Lattice gas on a chain with the infinite-range repulsion 81(2/3)ʳ, altered at short range

Each site of an infinite chain holds at most one classical particle, and every pair at distance r costs V(r) = 81(2/3)ʳ, except that V(2) = 16 and V(4) = 36. Bound the least energy per site, E₀, over all configurations of density θ = 2/9, 1/3, 5/8 or 5/7.

Bounds, including those on the terms of a sum, are rounded outwards (lower ones down, upper ones up). Gaps come from the printed bounds.

Number the particles along the chain. The distance from one to its k-th successor is an integer with mean k/θ. If a potential U is convex, Jensen's inequality says that it costs least when that distance takes only the two nearest integers. Summing over k gives Hubbard's lower bound.

Here V = 54, 16, 24, 36, 32/3, 64/9, … is not convex, as its second difference is −112/3 at r = 4. The greatest convex U below V differs from it in U(3) = 1856/135, U(4) = 1552/135, U(5) = 416/45 and U(6) = 944/135.

Another bound treats distances below R exactly, by a linear program over the frequencies of R-site windows. The positive tail can be dropped, or kept as a convex potential by extending it linearly inwards. For R = 5 the extension is 224/9, 64/3, 160/9 and 128/9 at r = 1, 2, 3 and 4, which leaves 262/9, −16/3, 56/9 and 196/9 for the windows. Hubbard's bound on the convex part is then added to theirs.

At θ = 2/9, k = 1 to 2 cost at least (U(4) + U(5))/2 ≥ 10.3703 and U(9) ≥ 2.1069 per particle. Each further 2 in k adds 9 to the distances, and all those terms add at least 0.4123. The sum, times θ, gives E₀ ≥ 2.8643. The most even pattern, 100010000 repeated, has E ≤ 5.7451. Repeating 101000000 does better, with E ≤ 2.9062. So Hubbard's bound leaves a gap of 1.4% of that energy. The table gives the lower bounds from windows, with their gaps.

R | tail dropped | tail kept
5 | 0.5925 (80%) | 2.7326 (6.0%)
6 | 1.3333 (54%) | 2.8643 (1.4%)
8 | 2.1728 (25%) | 2.8643 (1.4%)
10 | 2.6995 (7.1%) | 2.8643 (1.4%)

So 2.8643 ≤ E₀ ≤ 2.9062.

At θ = 1/3, k = 1 costs at least U(3) ≥ 13.7481 per particle. Each further step in k adds 3 to the distances, and all those terms add at least 9.9867. The sum, times θ, gives E₀ ≥ 7.9116. The most even pattern, 100 repeated, has E ≤ 11.3685. Repeating 101001010000 does better, with E ≤ 9.2332. So Hubbard's bound leaves a gap of 14%.

R | tail dropped | tail kept
5 | 4.6666 (49%) | 8.9239 (3.3%)
6 | 7.3333 (21%) | 9.1215 (1.2%)
8 | 8.5185 (7.7%) | 9.1654 (0.73%)
10 | 8.6941 (5.8%) | 9.2239 (0.10%)

So 9.2239 ≤ E₀ ≤ 9.2332.

At θ = 5/8, k = 1 to 5 cost at least (2U(1) + 3U(2))/5 = 31.2, (4U(3) + U(4))/5 ≥ 13.29777, (U(4) + 4U(5))/5 ≥ 9.69481, (3U(6) + 2U(7))/5 ≥ 6.09185 and U(8) ≥ 3.16049 per particle. Each further 5 in k adds 8 to the distances, and all those terms add at least 3.51849. The sum, times θ, gives E₀ ≥ 41.852. The most even pattern, 11011010 repeated, has E ≤ 53.860. Domains that repeat 11010 on 15/32 and 11110101101011010 on 17/32 of the chain do better, with E ≤ 53.162. So Hubbard's bound leaves a gap of 21%.

R | tail dropped | tail kept
5 | 39.250 (26%) | 52.942 (0.41%)
6 | 45.583 (14%) | 53.016 (0.27%)
8 | 49.583 (6.7%) | 53.099 (0.12%)
10 | 51.361 (3.4%) | 53.121 (0.077%)

So 53.121 ≤ E₀ ≤ 53.162.

At θ = 5/7, k = 1 to 5 cost at least (3U(1) + 2U(2))/5 = 38.8, (U(2) + 4U(3))/5 ≥ 14.1985, (4U(4) + U(5))/5 ≥ 11.0459, (2U(5) + 3U(6))/5 ≥ 7.8933 and U(7) ≥ 4.7407 per particle. Each further 5 in k adds 7 to the distances, and all those terms add at least 6.3041. The sum, times θ, gives E₀ ≥ 59.273. The most even pattern, 1110110 repeated, has E ≤ 79.794. Repeating 1111010 does better, with E ≤ 75.092. So Hubbard's bound leaves a gap of 21%.

R | tail dropped | tail kept
5 | 58.000 (23%) | 75.032 (0.080%)
6 | 64.095 (15%) | 75.032 (0.080%)
8 | 70.529 (6.1%) | 75.032 (0.080%)
10 | 73.087 (2.7%) | 75.065 (0.036%)

So 75.065 ≤ E₀ ≤ 75.092.

The linear programs took 0.7 s.